Ground state of 15 particles with the Yukawa repulsion exp(−3r)/r in a 2D harmonic trap

15 identical classical particles move in 2 dimensions, each with the energy U = ρ²/2 at distance ρ from the centre. Each of the 105 pairs adds v = exp(−3r)/r, with r the straight-line distance. Enclose the lowest energy E₀ over all configurations.

Bounds are rounded outwards (lower ones down, upper ones up). Gaps come from the printed bounds, and shares of the gap are rounded so that they add up.

The tangent in r² at r = 1.22 gives v ≥ 0.070237 − 0.033019r² (rounded outwards). As Σ_pairs r² ≤ 15 Σρ², each particle is left with U − 0.495285ρ² ≥ 0, and E₀ ≥ 7.37. A regular 15-gon at ρ = 1.2 has the distances 0.499, 0.976, 1.411, 1.784, 2.078, 2.283, 2.387. Unrounded, they give v = 0.4485, 0.05478, 0.01029, 0.002660, 0.0009425, 0.0004653, 0.0003254, with U = 0.72, so E₀ ≤ 18.57.

The best of 600 numerical descents (5 mirror lines), with its particles grouped by ρ, and with distances and energies from the unrounded positions:
particles | ρ | azimuths φ (°) | nearest r | ΣU | Σv within
5 | 0.545 | 36 108 180 252 324 | 0.641 | 0.743 | 1.356
10 | 1.18 to 1.29 | 0 36 72 108 144 180 216 252 288 324 | 0.75 to 0.77 | 7.669 | 1.387
Pairs between rows add 2.142. The total, verified and rounded up, gives E₀ ≤ 13.297.

Let K(x, x′) = Σ_m K_m(ρ, ρ′) cos m(φ − φ′). If each K_m is a positive semidefinite form in a few functions of ρ, then Σ_ij K, with i = j included, is a sum of squares. Subtracting it and sharing the one-body terms among the pairs gives E₀ ≥ 105 min [v − 2K(x, x′) + W(x) + W(x′)] with W = [U − K(x, x)]/14. With functions adapted to the trial configuration above, a semidefinite program picks K at sampled positions, and the minimum is then bounded rigorously on small cells, and far out by the growth of U. Its dual, the relaxed optimum, is a pair distribution that no configuration need have. The table gives its (uncertified) particle count and mean ρ in zones cut midway between the rows above. Gaps are relative to 15a|v′(a)| = 6.92, with a = 0.747 the median nearest distance.
functions for m = 0, 1, … | relaxed optimum | lower bound | gap | seconds
3 1 1 1 | 11.71 at 0.64, 3.29 at 1.37 | 8.63 | 67% | 3.7
4 2 2 1 1 1 | 3.7 at 0.4, 11.3 at 1.07 | 11.33 | 28% | 4.1
5 3 3 3 2 2 1 1 1 | 6.33 at 0.61, 8.67 at 1.25 | 12.899 | 5.8% | 5.8
7 5 5 4 4 3 3 2 2 2 1 1 1 | 5.68 at 0.57, 9.32 at 1.26 | 13.249 | 0.69% | 7.2
9 7 7 6 6 5 5 5 4 4 3 3 2 2 2 1 1 1 | 5.33 at 0.55, 9.67 at 1.25 | 13.283 | 0.20% | 13

A harmonic costs nothing on a thin ring where its own sum vanishes. On the trial's largest row, the unrounded angles give Σ_ij cos m(φ − φ′) = 0, 0, 0, 0, 0, 0, 0, 0, 0, 100, 0, 0, 0, 0 for m = 1 to 14. Of the best kernel's gap of 0.014 (with shares from unrounded values), 17% is the trial's Σ_ij K, led by m = 0 (13%). Passing from sampled positions to whole cells loses 44%, and the rest is pairs above the minimum.

The number n of particles with ρ < 0.875 is 5 in the trial and 5.33 in the best kernel's relaxed optimum. Once n is fixed, pairs with two, one or no particles there can have separate minima. For n = 5 a new kernel gives 10 × 0.12532591 + 50 × 0.12646138 + 45 × 0.12688166 ≥ 13.286. One more kernel is made for n = 0 to 4 together and one for n = 6 to 15 together (39 s in all), and each n takes the best bound from any kernel, the earlier ones included:
n | E, at least
0 to 2 | 13.409
3 | 13.365
4 | 13.316
5 | 13.286
6 | 13.289
7 | 13.309
8 to 15 | 13.329
Bounds above 13.297 rule out all but n = 5 and 6 for a ground state. In all, 13.286 ≤ E₀ ≤ 13.297, a gap of 0.16% against the tangent's 86%.